Relaxation rate of the East model with a softened constraint

In equilibrium the sites of an infinite chain independently hold 0 or 1, with probabilities 9/25 and 16/25. Site i is redrawn at rate 1 if site i + 1 is 1, and at rate 1/100 otherwise. Bound the generator's gap Δ.

All bounds are rounded outwards (lower ones down, upper ones up). The percentage width comes from the printed bounds, as does the percentage after “at least”, which is rounded down.

Minus the generator is H = Σhᵢ, where hᵢ = g(1 − average over site i), and the rate g depends on the context, which is written with a dot for that site. Comparison with independent sites gives Δ ≥ 1/100.

On 2 free sites (in parentheses) between fixed ones, the nonzero blocks of H are
(00,01,10,11)0: [[32,−16,−16,0], [−9,1609,0,−1600], [−9,0,25,−16], [0,−900,−9,909]]/2500, eigenvalues 0, 1/100, 0.0164, 1.00
(00,01,10,11)1: [[1616,−1600,−16,0], [−900,2500,0,−1600], [−9,0,1609,−1600], [0,−900,−900,1800]]/2500, characteristic polynomial x(x − 1)(2500x² − 5025x + 1634), eigenvalues 0, 0.408, 1, 1.60

On 3 free sites, the nonzero blocks of H are
(000,001,010,011,100,101,110,111)0: [[48,−16,−16,0,−16,0,0,0], [−9,1625,0,−1600,0,−16,0,0], [−9,0,1625,−16,0,0,−1600,0], [0,−900,−9,2509,0,0,0,−1600], [−9,0,0,0,41,−16,−16,0], [0,−9,0,0,−9,1618,0,−1600], [0,0,−900,0,−9,0,925,−16], [0,0,0,−900,0,−900,−9,1809]]/2500, eigenvalues 0, 1/100, 0.0164, 0.0227, 0.412, …
(000,001,010,011,100,101,110,111)1: [[1632,−1600,−16,0,−16,0,0,0], [−900,2516,0,−1600,0,−16,0,0], [−9,0,3209,−1600,0,0,−1600,0], [0,−900,−900,3400,0,0,0,−1600], [−9,0,0,0,1625,−1600,−16,0], [0,−9,0,0,−900,2509,0,−1600], [0,0,−900,0,−9,0,2509,−1600], [0,0,0,−900,0,−900,−900,2700]]/2500, eigenvalues 0, 0.256, 0.408, 1, 101/100, …

A short certificate, checked exactly, is M = 0.35{h₁,h₂} + 0.65{h₂,h₃} + {h₁,h₃} + ΣᵢΣ_P aᵢ(P) g(P) Pᵢ ≥ 0, where h = Σg(P) P, with one projector P for each context:
context | g | a₁, a₂, a₃ | g − Σa
·0 | 1/100 | −0.013, −0.006, 0.001 | 0.028
·1 | 1 | 0.16, 0.52, 0.292 | 0.028
The anticommutators have total weight 1 at each distance up to 2, as in H², and farther terms commute and have products ≥ 0. So the translates of M add up to at most H² − 0.028H, and Δ ≥ 0.028.

Upper bounds. A test function Σₓe^(ikx)uₓ gives Δ ≤ f/S, its Dirichlet form over its variance, per site. Below, [w] is 1 where the string w occurs and 0 elsewhere. For u = [00000] at k = 0, f sums probability × rate × |change|² over one direction of each move that contributes: 0000(1→0)0000 0.000181 × 9/2500 × 25; 0000(1→0)0001 0.000321 × 9/2500 × 16; 0000(1→0)001 0.000892 × 9/2500 × 9; 0000(1→0)01 0.00248 × 9/2500 × 4; 0000(1→0)1 0.00688 × 9/25 × 1; 1000(1→0)0000 0.000321 × 9/2500 × 16; 1000(1→0)0001 0.000571 × 9/2500 × 9; 1000(1→0)001 0.00159 × 9/2500 × 4; 1000(1→0)01 0.00440 × 9/2500 × 1; 100(1→0)0000 0.000892 × 9/2500 × 9; 100(1→0)0001 0.00159 × 9/2500 × 4; 100(1→0)001 0.00440 × 9/2500 × 1; 10(1→0)0000 0.00248 × 9/2500 × 4; 10(1→0)0001 0.00440 × 9/2500 × 1; 1(1→0)0000 0.00688 × 9/2500 × 1. S is the Fourier sum of the covariances at all distances, and both come from unrounded values. The best few distinct bounds from each length of string, with k the best multiple of π/2 or π/3 for each u:
u | mean | covariance at distance 0, 1, … | k | S | f | Δ ≤
[0] | 9/25 | 144/625 | 0 | 144/625 | 0.1483 | 0.644
[00] | 81/625 | 0.113, 0.0299 | 0 | 0.1725 | 0.05481 | 0.318
[10] | 144/625 | 0.177, −0.0531 | π | 0.2835 | 0.09679 | 0.342
[000] | 729/15625 | 0.0445, 0.0146, 0.00387 | 0 | 0.0815 | 0.0203 | 0.250
[100] | 0.0829 | 0.0761, −0.00688, −0.00688 | π/2 | 0.08982 | 0.03513 | 0.392
[0000] | 0.0168 | 0.0165, 0.00576, 0.00189, 0.000502 | 0 | 0.0328 | 0.00754 | 0.230
[00000] | 0.00605 | 0.00601, 0.00214, 0.000747, 0.000246, … | 0 | 0.0124 | 0.00280 | 0.226
[000000] | 0.00218 | 0.00217, 0.000779, 0.000277, 0.0000968, … | 0 | 0.004559 | 0.001036 | 0.228
Optimizing u on 2, 3, 7, 9 sites (2, 4, 64, 256 parameters, 0.8 s) gives Δ ≤ 0.318, 0.227, 0.152, 0.145.

Lower bounds. Let εₘ be the least nonzero level of m consecutive terms with the worst fixed boundary. Terms more than 1 apart commute, so their products are ≥ 0, and ‖h‖ ≤ 1. Squaring the block and adding its translates, as Knabe did, then gives Δ ≥ (mεₘ − 1)/(m − 1), which no length below makes positive. More flexibly, a semidefinite program makes Σᵢⱼhᵢhⱼ/(m − |i − j|) − γΣhᵢ/m + Y⊗1 − 1⊗Y ≥ 0 on the block, where Y acts on the excited states of m − 1 terms, within each class of strings that they connect. Over all translates Y cancels and only distant products are missing, so H² ≥ γH and Δ ≥ γ.
m | largest matrix | εₘ ≥ | that boundary | unknowns in Y | γ | seconds
2 | 4 | 1/100 | …0 | 2 | fails (≈ −0.16) | 0.01
3 | 8 | 1/100 | …0 | 12 | 0.0312 | 0.02
4 | 16 | 1/100 | …0 | 56 | 0.0441 | 0.04
5 | 32 | 1/100 | …0 | 240 | 0.0567 | 0.1
6 | 64 | 1/100 | …0 | 992 | 0.0692 | 0.8
7 | 128 | 0.0099999 | …0 | 4032 | 0.0817 | 21
8 | 256 | 0.0099999 | …0 | – | not run | 0.06
9 | 512 | 0.0099999 | …0 | – | not run | 0.4

What mattered at m = 6. Each version of that inequality is limited by a worst block state (uncertified), whose products at distance 0, 1, … add up to about the best γ, in units of its energy. With Y = 0 it has ≈0, ≈0, ≈0, ≈0, ≈0, 100% of its energy on successive terms, whereas Y forces equal shares.
version | % of its energy in the leading contexts | products by distance | γ
Y = 0 | ·0: 100 | 0.0100, ≈0, ≈0, ≈0, ≈0, ≈0 | 0.00999
no products beyond distance 1 | ·1: 75, ·0: 25 | 0.757, −0.761 | none
full | ·0: 98, ·1: 2 | 0.0269, −0.0080, 0.0130, 0.0125, 0.0124, 0.0124 | 0.0692

So 0.0817 ≤ Δ ≤ 0.145, a width of 44% of the upper bound. The level ε₉ ≤ 0.0100001, with ≈0, ≈0, ≈0, ≈0, ≈0, ≈0, ≈0, ≈0, 100% of its energy on successive terms, lies at least 87% below Δ: the ends put it inside the bulk gap.